Certified bond orders and spin densities of a seven-site cluster with 16 bonds in the Hubbard model

The seven sites have one orbital each, and the 16 bonds are 1–2–…–7, 1–3, 1–6, 1–7, 2–6, 2–7, 3–5, 3–7, 4–6, 4–7 and 5–7. The Hamiltonian is H = −t Σ hᵢⱼ + U Σ nᵢ↑nᵢ↓, where hᵢⱼ = Σσ (c†ᵢσ cⱼσ + h.c.) hops along a bond. Here t = 1 and U = 6, so energies are in units of t.

Consider the lowest state of this finite lattice model with eight electrons and total spin S = Sᶻ = 1, or the equal mixture if there are several. We bound its expectation values of 12 local operators X, such as h₁₃, Sᶻ₃, n₃↑n₃↓ and S₁·S₃. A bond's order is ⟨hᵢⱼ⟩/2.

Bounds are rounded outwards (lower ones down, upper ones up, after a tiny safety margin that can shift even round values). Ratios and percentages come from the printed numbers.

The one-electron levels are −4.654, −1, 0, 1 (twice), 1.252 and 2.402, so eight free electrons leave an open shell, with two in the two orbitals at 1. A Lanczos vector of spin 1 over 735 determinants shows that the lowest triplet has ⟨H⟩ ≤ 0.4272, against 0.8573 for the best determinant found, a correlation energy of 0.4301. So that triplet's ⟨X⟩ lies between the least and greatest values over all moments that obey its ceiling on ⟨H⟩, make ⟨A†B⟩ a positive semidefinite matrix, and have ⟨A†Z⟩ = 0 for Z = Σnᵢ − 8 and the total Sᶻ − 1 and S⁺. They are also invariant under the 16 permutations of the sites that preserve H. A and B run over 1, cᵢσ, nᵢ, nᵢ↑nᵢ↓, cᵢ↑cᵢ↓ and the spins Sᵢ and the families below, together with adjoints, spin-rotated images and i ↔ j.

level | added | moments | ⟨H⟩ ≥ | room under the ceiling | room/correlation energy | seconds for all X
1 | nᵢ↓cᵢ↑ on the 7 sites | 108 | −1.0234 | 1.4506 | 337% | 1.5
2 | Sᶻᵢcⱼ↑ + S⁻ᵢcⱼ↓ on the 16 bonds; Sᶻᵢcₖ↑ + S⁻ᵢcₖ↓ on the 5 pairs i, k two bonds apart | 383 | 0.1221 | 0.3051 | 71% | 9.9
3 | three-site density matrices, ρ ⪰ 0 on the 31 connected triples; Sᵢ×Sⱼ on the 16 bonds; nᵢcⱼ↑ on the 16 bonds; c†ᵢσ cⱼσ′ and cᵢσ cⱼσ′ on the 16 bonds | 1196 | 0.2955 | 0.1317 | 31% | 110
4 | stationarity conditions, ⟨[H, A†B]⟩ = 0, true of any eigenstate, for A and B of the form cᵢ↑ or nᵢ↓cᵢ↑ | 1198 | 0.3021 | 0.1251 | 29% | 95

Each end of each interval on ⟨X⟩ has its own verified certificate.

X | free electrons | level 1 | level 2 | level 3 | level 4 | symmetry-averaged trial state
h₁₂ | 0.472 | [−0.27, 1.40] | [0.21, 0.95] | [0.288, 0.778] | [0.309, 0.705] | 0.355
h₁₃ | 0.543 | [0.10, 0.71] | [0.28, 0.61] | [0.344, 0.562] | [0.367, 0.524] | 0.467
h₁₇ | 0.639 | [−0.18, 0.88] | [0.11, 0.67] | [0.206, 0.586] | [0.252, 0.543] | 0.460
h₃₇ | 0.735 | [−0.54, 1.13] | [−0.03, 0.78] | [0.095, 0.604] | [0.150, 0.541] | 0.216
h₁₃ − h₃₇ | −0.192 | [−0.84, 1.07] | [−0.42, 0.54] | [−0.211, 0.409] | [−0.154, 0.335] | 0.251
Sᶻ₁ | 0.250 | [−0.06, 0.38] | [−0.05, 0.30] | [−0.030, 0.218] | [−0.026, 0.213] | −0.025
Sᶻ₃ | 0.000 | [−0.30, 0.49] | [−0.15, 0.43] | [−0.059, 0.391] | [−0.051, 0.378] | 0.369
Sᶻ₇ | 0.000 | [−0.31, 0.51] | [−0.21, 0.48] | [0.017, 0.443] | [0.037, 0.414] | 0.360
n₁↑n₁↓ | 0.319 | [0.02, 0.33] | [0.091, 0.246] | [0.117, 0.225] | [0.128, 0.210] | 0.192
n₃↑n₃↓ | 0.430 | [0.00, 0.54] | [0.05, 0.36] | [0.085, 0.290] | [0.111, 0.264] | 0.123
S₁·S₃ | −0.028 | [−0.49, 0.09] | [−0.23, 0.04] | [−0.159, −0.008] | [−0.154, −0.010] | −0.051
S₃·S₇ | −0.051 | [−0.73, 0.64] | [−0.36, 0.20] | [−0.148, 0.173] | [−0.140, 0.164] | 0.159

Level 2 proves that the interaction lowers ⟨n₃↑n₃↓⟩. No level proves that ⟨h₁₃⟩ > ⟨h₃₇⟩, that the interaction lowers ⟨S₁·S₃⟩ or that the spin density on site 1 is negative, as in the trial state. Subtracting level 4's intervals of h₁₃ and h₃₇ would give [−0.174, 0.374], 1.12 times as wide as bounding the difference itself. Stationarity narrows the intervals by 4% for Sᶻ₁ up to 28% for h₁₃.

A worse trial state raises the ceiling. At level 3 the interval for h₃₇ then grows like this:

ceiling raised by | room | interval | width/√room
0 | 0.1317 | [0.095, 0.604] | 1.4
0.1 | 0.2317 | [0.036, 0.708] | 1.4
0.4 | 0.5317 | [−0.114, 0.907] | 1.4
2 | 2.1317 | [−0.738, 1.296] | 1.4

From the first row to the third, the width goes as the room to the power 0.50, near the ½ expected if the least energy at fixed ⟨X⟩ is quadratic in ⟨X⟩.